The magnetization curve of the spin-½ Heisenberg twisted AB₂ chain

Each cell n ∈ ℤ has spins aₙ, bₙ and cₙ of length ½ (ħ = 1), and

H = H₀ − h Sᶻ_total, with H₀ = Σₙ [aₙ·bₙ + cₙ·aₙ₊₁ + 0.5 (aₙ·cₙ + bₙ·aₙ₊₁)].

Bound M, the ground state's Sᶻ per cell, for h ≥ 0.

Bounds on energies, M and h are rounded outwards (lower ones down, upper ones up). Widths come from the printed bounds.

Let e(h) be the ground-state energy per cell. At h = 1.4, the translates of

K = 0.7 a₁·b₁ + 0.3 a₂·b₂ + c₁·a₂ + 0.5 a₁·c₁ + 0.5 b₁·a₂ − 0.6 aᶻ₁ − 0.8 aᶻ₂ − 1.2 bᶻ₁ − 0.2 bᶻ₂ − 1.4 cᶻ₁

add up to H. The lowest sectors of K begin at −1.523 for total Sᶻ = −½ (10 states), −1.882 for ½ (10), −1.861 for 3/2 (5) and −1.35 for 5/2 (1). So e(1.4) ≥ −1.882.

Below, L ≤ e comes in the same way from clusters of up to ten spins, with the best added operator that cancels between translates. These are separate certificates, which are not printed, and L(1.4) = −1.8485 improves on the bound from K. A matrix-product state with ⟨H₀⟩ ≤ ε and magnetization m (both rounded safely) gives e ≤ U = ε − hm, rounded up. Reversing all spins shows that M ≥ 0 for h > 0. A ground state at h is a trial state at h′, so (h′ − h)M ≤ U(h) − L(h′), and the best h′ on each side gives the last column. A cluster certificate proves M = 1.5 for h > 2.251.

h | ε | m | U | L | proved M
0 | −1.1474 | 0.5 | −1.1474 | −1.1487 | within ±0.51
0.2 | −1.14743 | 0.5 | −1.24743 | −1.24826 | 0.4936 to 0.5009
0.4 | −1.14743 | 0.5 | −1.34743 | −1.34826 | 0.4968 to 0.5011
0.6 | −1.14743 | 0.5 | −1.44743 | −1.44828 | 0.4979 to 0.5014
0.8 | −1.14743 | 0.5 | −1.54743 | −1.54832 | 0.4986 to 0.5018
1 | −1.14743 | 0.5 | −1.64743 | −1.64837 | 0.4989 to 0.5027
1.2 | −1.14743 | 0.5 | −1.74743 | −1.74842 | 0.4991 to 0.5054
1.4 | −1.1474 | 0.5 | −1.8474 | −1.8485 | 0.49 to 0.67
1.6 | −0.7946 | 0.7333 | −1.9678 | −1.981 | 0.59 to 0.89
1.8 | −0.5237 | 0.8929 | −2.1309 | −2.145 | 0.74 to 1.03
2 | −0.2201 | 1.0525 | −2.3251 | −2.336 | 0.90 to 1.20
2.2 | 0.293 | 1.2953 | −2.5566 | −2.5637 | 1.10 to 1.47
2.4 | 0.75 | 1.5 | −2.85 | −2.85 | 1.5

The trial energy −1.14743 − 0.5h exceeds L(0) by at most 0.00127 and L(1.4) by at most 0.00107, so 0.5 − 0.00127/h ≤ M ≤ 0.5 + 0.00107/(1.4 − h) in between. For 0.35 ≤ h ≤ 1.05, this keeps M within 0.4963 to 0.5031, where 1/2 is 1/3 of saturation. The trial state at h = 0.2 has, averaged over n, ⟨aᶻₙ⟩ = −0.266, ⟨bᶻₙ⟩ = 0.383, ⟨cᶻₙ⟩ = 0.383, ⟨aₙ·bₙ⟩ = −0.455, ⟨cₙ·aₙ₊₁⟩ = −0.455, ⟨aₙ·cₙ⟩ = −0.237 and ⟨bₙ·aₙ₊₁⟩ = −0.237.

At h = 0.8, the rows 0.2 and 1.4 give (−1.24826 + 1.54743)/0.6 ≤ M ≤ (−1.54743 + 1.8485)/0.6. That interval depends on the cluster (a run of sites in the order a₁, b₁, c₁, a₂, …) as follows. The row a₁…b₂ beats the −1.882 of K on the same cluster, because K has only simple weights and no other added operator.

best of up to three clusters of each length, by the sum of both L | L(0.2) | L(1.4) | M(0.8) | width, as a part of saturation | time
a₁…a₂ | −1.624 | −1.9 | 0 to 0.59 | 39% | 0.04 s
a₁…b₂ | −1.37 | −1.877 | 0.29 to 0.55 | 17% | 0.06 s
a₁…c₂ | −1.271 | −1.871 | 0.460 to 0.540 | 5.3% | 0.1 s
b₁…b₃ | −1.2563 | −1.862 | 0.485 to 0.525 | 2.7% | 0.2 s
a₁…b₃ | −1.2524 | −1.851 | 0.491 to 0.506 | 1.0% | 0.4 s
a₁…c₃ | −1.2509 | −1.8509 | 0.494 to 0.506 | 0.80% | 1 s
first table (up to 10 spins) | −1.24826 | −1.8485 | 0.4986 to 0.5018 | 0.21% | 11 s

The rounded table can't prove an exactly flat plateau, but it limits how wide one can be. A state of magnetization M has ⟨H₀⟩ ≥ L + hM for every row of the first table. To be a ground state it must lie at or below every trial energy, which is possible only between the fields listed here for chosen values of M.

M | ⟨H₀⟩ ≥ | lowest h | highest h
0 | −1.1487 | 0 | (−1.14743 + 1.1487)/0.5 ≤ 0.01
1/2 | −1.14826 | 0 | (−0.7946 + 1.14826)/(0.7333 − 0.5) ≤ 1.52
1 | −0.336 | (−0.336 + 0.5237)/(1 − 0.8929) ≥ 1.75 | (0.293 + 0.336)/(1.2953 − 1) ≤ 2.14